The Neumann gap of a polyomino of 21 squares

· · · A B ·
· · · C D E
F G H I · ·
J K L M N ·
O P Q R S ·
· · T U · ·

With ∂ψ/∂n = 0 on the boundary of these 21 unit squares, the continuum −∇² has λ₁ = 0. Bound λ₂. Where does the comparison with a graph lose?

Bounds are rounded outwards (lower ones down, upper ones up). Widths come from the printed bounds.

Let m be the mean of ψ on a square. Over adjacent pairs, Σ(m − m′)² ≤ ∫|∇ψ|², and the variance within the squares is at most ∫|∇ψ|²/π². Adding the variances between and within them gives 1/λ₂ ≤ 1/a + 1/π², where a is the gap of the squares' graph Laplacian.

Dropping BD, FJ, GK, HL, OP, PQ, QR, RS and TU leaves a tree. Join every pair of squares by its path. By Cauchy–Schwarz, 21/a is at most the largest total length of the paths through one link.

link | smaller side | sizes | each side's summed distances to it | total length
IM | ABCDEFGHI | 9, 12 | 17, 24 | 9×12 + 12×17 + 9×24 = 528
LM | JKLOPQT | 7, 14 | 11, 32 | 7×14 + 14×11 + 7×32 = 476
CI | ABCDE | 5, 16 | 6, 42 | 5×16 + 16×6 + 5×42 = 386
KL | JKOP | 4, 17 | 4, 49 | 4×17 + 17×4 + 4×49 = 332
HI | FGH | 3, 18 | 3, 47 | 3×18 + 18×3 + 3×47 = 249
JK | JO | 2, 19 | 1, 67 | 2×19 + 19×1 + 2×67 = 191
GH | FG | 2, 19 | 1, 65 | 2×19 + 19×1 + 2×65 = 187
AC | AB | 2, 19 | 1, 61 | 2×19 + 19×1 + 2×61 = 179
CD | DE | 2, 19 | 1, 61 | 2×19 + 19×1 + 2×61 = 179
LQ | QT | 2, 19 | 1, 54 | 2×19 + 19×1 + 2×54 = 165
MN | NS | 2, 19 | 1, 47 | 2×19 + 19×1 + 2×47 = 151
MR | RU | 2, 19 | 1, 47 | 2×19 + 19×1 + 2×47 = 151
JO | O | 1, 20 | 0, 86 | 20 + 86 = 106
FG | F | 1, 20 | 0, 84 | 20 + 84 = 104
AB | B | 1, 20 | 0, 80 | 20 + 80 = 100
DE | E | 1, 20 | 0, 80 | 20 + 80 = 100
QT | T | 1, 20 | 0, 73 | 20 + 73 = 93
KP | P | 1, 20 | 0, 69 | 20 + 69 = 89
NS | S | 1, 20 | 0, 66 | 20 + 66 = 86
RU | U | 1, 20 | 0, 66 | 20 + 66 = 86

So a ≥ 7/176 and λ₂ ≥ 0.0396. The full Laplacian has the diagonal (2, 2, 3, 3, 1, 2, 3, 3, 3, 3, 4, 4, 4, 2, 2, 3, 4, 4, 2, 2, 2). With 0.122 taken off it, the pivots are 1.88, 1.35, 2.13, 1.22, 0.060, 1.88, 2.35, 2.45, −3.13, 2.21, 2.67, 2.98, 3.96, 1.63, 1.27, 1.18, 2.17, 3.00, 0.786, 1.25, 0.0058. Only I's is negative, so a > 0.122 and λ₂ ≥ 0.120. From above, try a bilinear ψ with these corner values:

  ·   ·   ·  21  21  22   ·
  ·   ·   ·  18  19  22  24
 −9  −8  −4   5  13  22  24
 −9  −8  −5  −2  −2  −5   ·
−10  −9  −7  −6  −5  −5   ·
−10  −9  −9  −8  −7  −6   ·
  ·   ·  −9  −9  −9   ·   ·

Summed from A to U, ∫|∇ψ|² = (40 + 34 + 712 + 306 + 24 + 6 + 76 + 348 + 886 + 12 + 52 + 82 + 76 + 36 + 6 + 16 + 30 + 30 + 16 + 4 + 16)/6 = 468, ∫ψ² = (14062 + 15892 + 7150 + 13140 + 19056 + 2604 + 1444 + 246 + 868 + 2922 + 1918 + 940 + 544 + 666 + 3252 + 2608 + 2040 + 1536 + 1198 + 2758 + 2458)/36 = 16217/6 and ∫ψ = −1/4. Without its mean, ψ gives λ₂ ≤ 0.174. On triangles of diameter h, Crouzeix–Raviart elements with Liu's correction, and conforming linear ones, give these lower and upper bounds:

h | edges | lower | upper | width/upper | time
1 | 139 | 0.134 | 0.177 | 24% | 9 ms
1/2 | 530 | 0.146 | 0.163 | 10% | 20 ms
1/4 | 2068 | 0.1508 | 0.1574 | 4.2% | 40 ms
1/8 | 8168 | 0.1527 | 0.1554 | 1.7% | 0.3 s (also bounding λ₃ to λ₆)

Test each step on an accurate normalized trial state, of energy 0.1540 (uncertified). Its Σ(m − m′)² is 0.124, which is 81% of that energy. Its means carry 98.9% of the norm, and their Rayleigh quotient on the graph is 0.125, against a ≈ 0.122. The largest jumps in m are 0.21 at CI, 0.14 at IM, 0.11 at HI and 0.10 at CD.